A spin glass with local fields on the Shastry–Sutherland lattice, repeating every 16 sites

The infinite Shastry–Sutherland lattice has sites (1,−2), (−2,−1), (2,1), (−1,2), repeated with periods (6,0) and (0,6), with metric R² = x² + y². Spins σ = ±1 have H = −Σ J σσ′ − Σ η σ, with bonds on the pairs at R² = 8 and those at 10. The couplings have periods (12,0) and (0,12). A cell's sites are a (1,−2), b (7,−2), c (−2,−1), d (4,−1), e (2,1), f (8,1), g (−1,2), h (5,2), i (1,4), j (7,4), k (−2,5), l (4,5), m (2,7), n (8,7), o (−1,8), p (5,8). Two letters name a bond, which may cross into the next cell. Unless listed, J = 1 and η = 0.

Sample 1: J = −1 on ac, am, ao, bc, dh, fg, gk; η = −1 on a, e, f, p; η = 1 on i; η = −2 on g; η = 2 on b, c.
Sample 2: J = −1 on ac, am, ao, bp, dh, fh, gk, hl, ik; η = −1 on f, h; η = 1 on n; η = −2 on l, p.
Sample 3: J = −1 on am, bf, eg, ei, gi, im; η = −1 on m; η = 1 on f.
Sample 4: J = −1 on ac, bn; η = −1 on m; η = 1 on f; η = −2 on e; η = 2 on c, l.

Bound each sample's ground-state energy per cell, E₀, over all configurations of the infinite lattice.

Per cell, E = −S + 2W, where S is the sum of the strengths |J| and |η|, and W is that sum over the broken (positive) terms. A loop with a negative product of J, or a path [a…b] with a negative product of J and its two end fields, must break one of these terms. If such loops and paths are weighted so that those through each term add to at most its strength, their total weight is at most W. Those tried here repeat no letter, paths have at most 6 terms, and loops must close in the infinite lattice.

Sample 1 has S = 51. Its shortest candidates have 3 terms ([bc], [bf], [bp], [cf], [cg], [ei], [fg], [gi], bcf, cfg, deh, gik), and the best weights give W ≥ 7. Breaking bc, bp, cg, de, gk, f, i in every cell (a single letter is a field) would pay for these, but gives adpm no break. Allowing up to 4, 5 terms (33, 115 candidates) gives 17/2, 9.
The certificate puts weight 1 on gik, [bp], [cf], [cg], adpm, bcon, [aei], bdhjf, [ehfg]. So E₀ ≥ −51 + 2·9 = −33.
Setting σ = −1 only on a, d, e, g breaks bc, bd, cg, dp, eh, ei, gi, f, p, so W = 9 and E₀ = −33. The shortest loops and paths proved 78% of W. A ground state can break terms with spare strength only at zero density, and here these are ac, ao, de, eg, hl, il, im, jk, jl, jn, kn, ko, lm, lp, mo, np, b.

Sample 2 has S = 47. Its shortest candidates have 3 terms ([fh], [hl], [np], bdp, bnp, deh, fhj, hjl), and the best weights give W ≥ 5. Breaking bp, de, hj, np, h in every cell would pay for these, but gives adpm no break. Allowing up to 4, 5, 6 terms (22, 63, 198 candidates) gives 17/2, 53/6, 9.
The certificate puts weight 1 on deh, fhj, [hl], adpm, acge, bnjlp, gimok, [fcon], [liknp]. So E₀ ≥ −47 + 2·9 = −29.
Setting σ = +1 only on a breaks ad, ae, bp, dh, fh, gk, hl, ik, n, so W = 9 and E₀ = −29. The shortest loops and paths proved 56% of W. Strength is spare on ao, bc, bd, bf, ei, fg, jk, lm, p.

Sample 3 has S = 42. Its shortest candidates have 3 terms (amo, bcf, egi, gik, ilm), and the best weights give W ≥ 4. Breaking am, bc, gi, il in every cell would pay for these, but gives acge no break. Allowing up to 4, 5 terms (13, 31 candidates) gives 5, 6.
The certificate puts weight 1 on amo, bcf, gik, acge, ilpm, [fhlm]. So E₀ ≥ −42 + 2·6 = −30.
Setting σ = +1 only on i breaks am, bf, eg, ik, il, f, so W = 6 and E₀ = −30. The shortest loops and paths proved 67% of W. Strength is spare on ad, bd, bn, bp, co, de, dh, dp, eh, ei, fg, fj, hj, jk, jl, jn, kn, ko, no, np.

Sample 4 has S = 48. Its shortest candidates have 3 terms ([lm], aco, bnp), and the best weights give W ≥ 3. Breaking ac, bn, lm in every cell would pay for these, but gives [com] no break. Allowing up to 4 terms (15 candidates) gives 5.
The certificate puts weight 1 on aco, bnp, [lm], [eil], [egf]. So E₀ ≥ −48 + 2·5 = −38.
Setting σ = +1 on the whole cell breaks ac, bn, e, m, so W = 5 and E₀ = −38. The shortest loops and paths proved 60% of W.

All this took 0.4 s, with the cell's loops and paths already listed.